A Delsarte–Yudin test of an extended cyclic code of length 61 and dimension 8 over GF(2) as a ground state of 1/r² on S⁶⁰

N = 256 classical particles lie on the unit sphere in ℝ⁶¹, and r is the chord between two. The energy E sums 1/r² over all 32640 pairs, and E₀ is its minimum. The candidate is the sequences of length 60 over GF(2) that obey the linear recurrence with characteristic polynomial z⁸ + z⁷ + z³ + 1, each followed by its sum, with each symbol replaced by ±1 and the whole vector normalized.

Bounds are rounded outwards (lower ones down, upper ones up). Unlike other decimals, differences from a bound (also as percentages) use its printed value.

Words that differ in w places have the inner product 1 − (2/61)w. The code is linear, and listing it gives each word's partners as 4 at w = 16, 15 at w = 28, 156 at w = 30, 75 at w = 32, 4 at w = 46, 1 at w = 60.

With t = x·y = 1 − r²/2, a pair has f(t) = 1/(2 − 2t). The zonal polynomials of S⁶⁰ are P₁ = t, P₂ = (61t² − 1)/60, P₃ = (21t³ − t)/20, P₄ = (1365t⁴ − 126t² + 1)/1240, … Decimals are calculated from unrounded values, and then rounded.
t | partners n | f | P₂ | P₃ | P₄
−59/61 | 1 | 61/240 | 57/61 | −0.90171 | 0.86913
−31/61 | 4 | 61/184 | 15/61 | −25513/226981 | 0.047988
−3/61 | 75 | 61/128 | −13/915 | 2649/1134905 | 0.00056712
1/61 | 156 | 61/120 | −1/61 | −185/226981 | 0.00077922
5/61 | 15 | 61/112 | −3/305 | −799/226981 | 0.00017344
29/61 | 4 | 61/64 | 13/61 | 20213/226981 | 0.034072
So E/N = ½ Σ n f = 39754249/618240. The candidate's structure factors S_k = 1 + Σ n P_k are S₁ = 0, S₂ = 0, S₃ = 0, S₄ = 2.3641, so it's a 3-design. Any configuration's S_k are sums of squares, and for h = Σ c_k P_k,
2E/N = 256c₀ − h(1) + Σ n (f − h) + Σ_(k≥1) c_k S_k.
A bound needs h ≤ f and c₁, c₂, … ≥ 0.

In an ideal 3-design, the 255 partners would have Σt = −1, Σt² = 195/61, Σt³ = −1. Gauss quadrature puts them at the roots of 5917t² + 1830t − 67, that is at −0.3424, 0.0331, with weights 25.13, 229.87. Let h touch f nearby. The divided differences of f at −1/3, −1/3, 0, 0 are
order 0: 3/8, 3/8, 1/2, 1/2
order 1: 9/32, 3/8, 1/2
order 2: 9/32, 3/8
order 3: 9/32
Newton's products expand as
t + 1/3 = 1/3 + P₁
(t + 1/3)² = 70/549 + (2/3) P₁ + (60/61) P₂
(t + 1/3)²t = 2/183 + (10/63) P₁ + (40/61) P₂ + (20/21) P₃
So h = 991/1952 + (115/224) P₁ + (225/488) P₂ + (15/56) P₃. The slack f − h = (9/32)(t + 1/3)²t²/(1 − t) is nonnegative on [−1, 1). Hence E₀/N ≥ (256c₀ − h(1))/2 = (256 × 991/1952 − 7/4)/2, and
64.108 ≤ E₀/N ≤ 64.303.

These bounds differ by 0.195, which is 36% of the 0.547 saved over random positions. Of the slack, 13.9% comes from t = −59/61, 1.5% from t = −31/61, 1.0% from t = −3/61, 0.4% from t = 1/61, 1.4% from t = 5/61 and 81.8% from t = 29/61.

Lower degrees give 63.50 (degree 1, contacts at −0.004) and 63.90 (degree 2, contacts at −1, 0.009).